Density-matrix bounds for BeF₂ as the Be–F1 bond stretches, (8e, 8o)

The model geometry is linear, with these bond lengths in Å: each Be–F 1.39. From there Be–F1 is set to r = 1.2, 1.39, 1.7, 2, 2.4, 2.8 and 3.5 Å, the pieces moving rigidly. At each point H is the Coulomb Hamiltonian of 8 electrons in the 8 natural orbitals of a ¹A₁ CASSCF/cc-pVDZ solution, with 7 inner orbitals (5 a₁, 1 b₁, 1 b₂) kept full. This finite model is defined by its integrals in double precision, and its lower bounds say nothing about the continuum.

Orbitals at 1.39 Å (C2v labels; main atomic weights; outer means beyond the valence shells):
1 (a₁): σ on F1; F1 2p 78%, F1 2s 13%
2 (b₁), 3 (b₂): F2 2pπ
4 (a₁): σ on F2; F2 2p 84%, F2 2s 8%
5 (a₁): partly outer F2 pσ
6 (b₁), 7 (b₂): partly outer F2 pπ
8 (a₁): partly outer σ

E(r) is H's lowest singlet eigenvalue, in millihartree (mEh) from −213.678 hartree. The correlation energy will mean its depth below the restricted Hartree–Fock solution of H that is reached from Φ, the closed-shell determinant of these orbitals with most weight in that state. How do the lower bounds hold up along this path, and do MP2 or coupled cluster fall below them?

Energy bounds are rounded outwards (lower ones down, upper ones up), and MP2, CCSD and CCSD(T) energies towards E. The bounds' gaps, and the percentages that follow, come from the printed numbers.

⟨H⟩ is linear in the one- and two-electron density matrices (the moments), so its minimum under conditions that every state obeys is a lower bound, here certified in interval arithmetic. The minimizing moments are called the optimum. With annihilators a, occupations n = a†a and their total N, ⟨B†B⟩ ≥ 0 for any linear combination B of monomials aa (D), a†a† (Q) or a†a (G). For aaa (T1) or a†aa (T2), the three-electron terms cancel in ⟨B†B + BB†⟩ ≥ 0. The moments are spin-invariant, and obey the sum rules ⟨X(N − 8)⟩ = ⟨XS_z⟩ = 0 for X = 1 or a†a.

Full CI gives the trial state Ψ (¹A₁), which is numerically exact, so the gaps below are the lower bounds' own slack.
r | natural occupations | weight of Φ | correlation energy | E ≤
1.2 Å | 1.99 1.98 1.98 1.98 0.02 0.02 0.02 0.01 | 0.97 | 111 | −71.884
1.39 Å | 1.99 1.98 1.98 1.98 0.02 0.02 0.02 0.01 | 0.97 | 115 | −114.449
1.7 Å | 1.98 1.98 1.98 1.98 0.02 0.02 0.02 0.02 | 0.96 | 122 | −83.554
2 Å | 1.98 1.98 1.98 1.95 0.05 0.02 0.02 0.02 | 0.95 | 131 | −28.333
2.4 Å | 1.98 1.98 1.98 1.86 0.14 0.02 0.02 0.02 | 0.90 | 153 | 33.434
2.8 Å | 1.98 1.98 1.98 1.64 0.36 0.02 0.02 0.02 | 0.80 | 189 | 68.825
3.5 Å | 1.98 1.98 1.98 1.27 0.73 0.02 0.02 0.02 | 0.62 | 256 | 88.741

Lower bounds, with each gap as a share of the correlation energy:
r | DQ | DQG | DQG+T1 | DQG+T1+T2
1.2 Å | −573 (451%) | −73.675 (1.6%) | −73.190 (1.2%) | −72.105 (0.20%)
1.39 Å | −619 (439%) | −116.298 (1.6%) | −115.784 (1.2%) | −114.675 (0.20%)
1.7 Å | −593 (418%) | −85.536 (1.6%) | −84.947 (1.1%) | −83.788 (0.19%)
2 Å | −544 (394%) | −30.50 (1.7%) | −29.791 (1.1%) | −28.573 (0.18%)
2.4 Å | −641 (441%) | 30.90 (1.7%) | 31.868 (1.0%) | 33.188 (0.16%)
2.8 Å | −660 (386%) | 65.79 (1.6%) | 67.170 (0.88%) | 68.576 (0.13%)
3.5 Å | −637 (283%) | 85.34 (1.3%) | 87.065 (0.65%) | 88.493 (0.097%)
mean seconds | 0.2 | 0.3 | 0.7 | 3.4

Next is the DQG optimum, uncertified. An eigenvalue is the least value of a condition's mean square over B with coefficients of norm 1 (– if above −10⁻⁵).
r | DQG gap | largest difference from Ψ's occupations | T1 eigenvalue | T2 eigenvalue | gap closed by T1
1.2 Å | 1.791 | 0.0009 | −0.00089 | −0.0014 | 27%
1.39 Å | 1.849 | 0.0010 | −0.00097 | −0.0014 | 28%
1.7 Å | 1.982 | 0.0011 | −0.0011 | −0.0020 | 30%
2 Å | 2.167 | 0.0012 | −0.0015 | −0.0037 | 33%
2.4 Å | 2.534 | 0.0024 | −0.0037 | −0.0072 | 38%
2.8 Å | 3.035 | 0.0045 | −0.0057 | −0.0076 | 45%
3.5 Å | 3.401 | 0.0026 | −0.0055 | −0.0065 | 51%

At 1.39 Å, Ψ has the leading weights |22220000⟩ 0.966, |21120110⟩ 0.0059, |21211100⟩ 0.0055 (digits are occupations of that point's natural orbitals, in order). The DQG optimum violates T1, for example on orbitals 1 [σ on F1], 5 [partly outer F2 pσ] and 8 [partly outer σ]. For B = a₈↑a₅↑a₁↓ (braces are anticommutators), {B†, B} = n₁↓n₅↑n₈↑ + (1−n₁↓)(1−n₅↑)(1−n₈↑) = 1 − n₁↓ − n₅↑ − n₈↑ + n₁↓n₅↑ + n₁↓n₈↑ + n₅↑n₈↑ has the rounded mean 0.0000 in Ψ, but −0.0006 in that optimum. Alone, this inequality gives E ≥ −116.258, closing 2.2% of the gap.

That optimum also violates T2, for example on orbitals 1 [σ on F1], 4 [σ on F2], 5 [partly outer F2 pσ] and 8 [partly outer σ]. Take B₁ = a†₄↓a₅↓a₁↑ and B₂ = a†₄↓a₈↓a₁↑.
rounded mean of | Ψ | DQG
{B₁†, B₁} = n₁↑(1−n₄↓)n₅↓ + (1−n₁↑)n₄↓(1−n₅↓) = n₄↓ − n₁↑n₄↓ + n₁↑n₅↓ − n₄↓n₅↓ | 0.0145 | 0.0136
{B₂†, B₂} = n₁↑(1−n₄↓)n₈↓ + (1−n₁↑)n₄↓(1−n₈↓) | 0.0004 | −0.0001
{B₁†, B₂} = [n₁↑(1−n₄↓) − (1−n₁↑)n₄↓]a†₅↓a₈↓ = (n₁↑ − n₄↓)a†₅↓a₈↓ | 0.0022 | 0.0022
The last column's −0.0001 for B₂ is already impossible, and the cross term makes it worse. For B = B₁ − 4B₂, ⟨B†B + BB†⟩ = 0.0136 − 16×0.0001 − 8×0.0022 = −0.0056, against 0.0033 in Ψ. Alone, this 2×2 block gives E ≥ −116.276, closing 1.2% of the gap.

At 3.5 Å, where the DQG gap is largest in mEh, Ψ has the leading weights |22220000⟩ 0.616, |22202000⟩ 0.355, |21120110⟩ 0.0040. The DQG optimum violates T2, for example on orbitals 2 [F2 2pπ], 4 [σ(Be–F1)] and 5 [σ*(Be–F1)]. For B = a†₂↓a₅↑a₄↑, {B†, B} = (1−n₂↓)n₄↑n₅↑ + n₂↓(1−n₄↑)(1−n₅↑) = n₂↓ − n₂↓n₄↑ − n₂↓n₅↑ + n₄↑n₅↑ has the mean 0.0002 in Ψ, but −0.0019 in that optimum. Alone, this inequality gives E ≥ 85.47, closing 3.8% of the gap.

That optimum also violates T1, for example on orbitals 1 [σ on F2], 5 [σ*(Be–F1)] and 8 [partly outer F2 pσ]. For B = a₈↑a₅↑a₁↑, {B†, B} = n₁↑n₅↑n₈↑ + (1−n₁↑)(1−n₅↑)(1−n₈↑) = 1 − n₁↑ − n₅↑ − n₈↑ + n₁↑n₅↑ + n₁↑n₈↑ + n₅↑n₈↑ has the rounded mean 0.000 in Ψ, but −0.002 in that optimum. Alone, this inequality gives E ≥ 85.36, closing 0.6% of the gap.

MP2, CCSD (iterated from the CISD amplitudes) and CCSD(T) are floating-point values for the same H, on the restricted Hartree–Fock solution that Φ relaxes to. A ? means that the printed bounds do not decide. Unmarked values lie above E.
r | HOMO–LUMO gap (hartree) | MP2 | CCSD | CCSD(T)
1.2 Å | 1.60 | −67.2 | −71.12 | −71.55
1.39 Å | 1.55 | −108.7 | −113.66 | −114.11
1.7 Å | 1.33 | −75.1 | −82.73 | −83.21
2 Å | 0.98 | −15.9 | −27.47 | −27.98
2.4 Å | 0.60 | 57.1 | 34.36 | 33.79
2.8 Å | 0.40 | 112.3 | 69.94 | 69.13
3.5 Å | 0.25 | 157.1 | 90.29 | 88.557 ?
None of the values shown falls below a lower bound.

One point's lower bound and another's upper bound enclose E(3.5 Å) − E(1.39 Å), which the trial energies put at 203.19.
conditions | at least | at most | width over that
DQG | 85.34 − (−114.449) = 199.789 | 88.741 − (−116.298) = 205.039 | 2.6%
DQG+T1 | 87.065 − (−114.449) = 201.514 | 88.741 − (−115.784) = 204.525 | 1.5%
DQG+T1+T2 | 88.493 − (−114.449) = 202.942 | 88.741 − (−114.675) = 203.416 | 0.23%
DQG proves that 1.39 Å is the lowest of these points in this orbital space, whereas DQ cannot rule out 1.2 Å, 1.7 Å, 2 Å, 2.4 Å, 2.8 Å or 3.5 Å.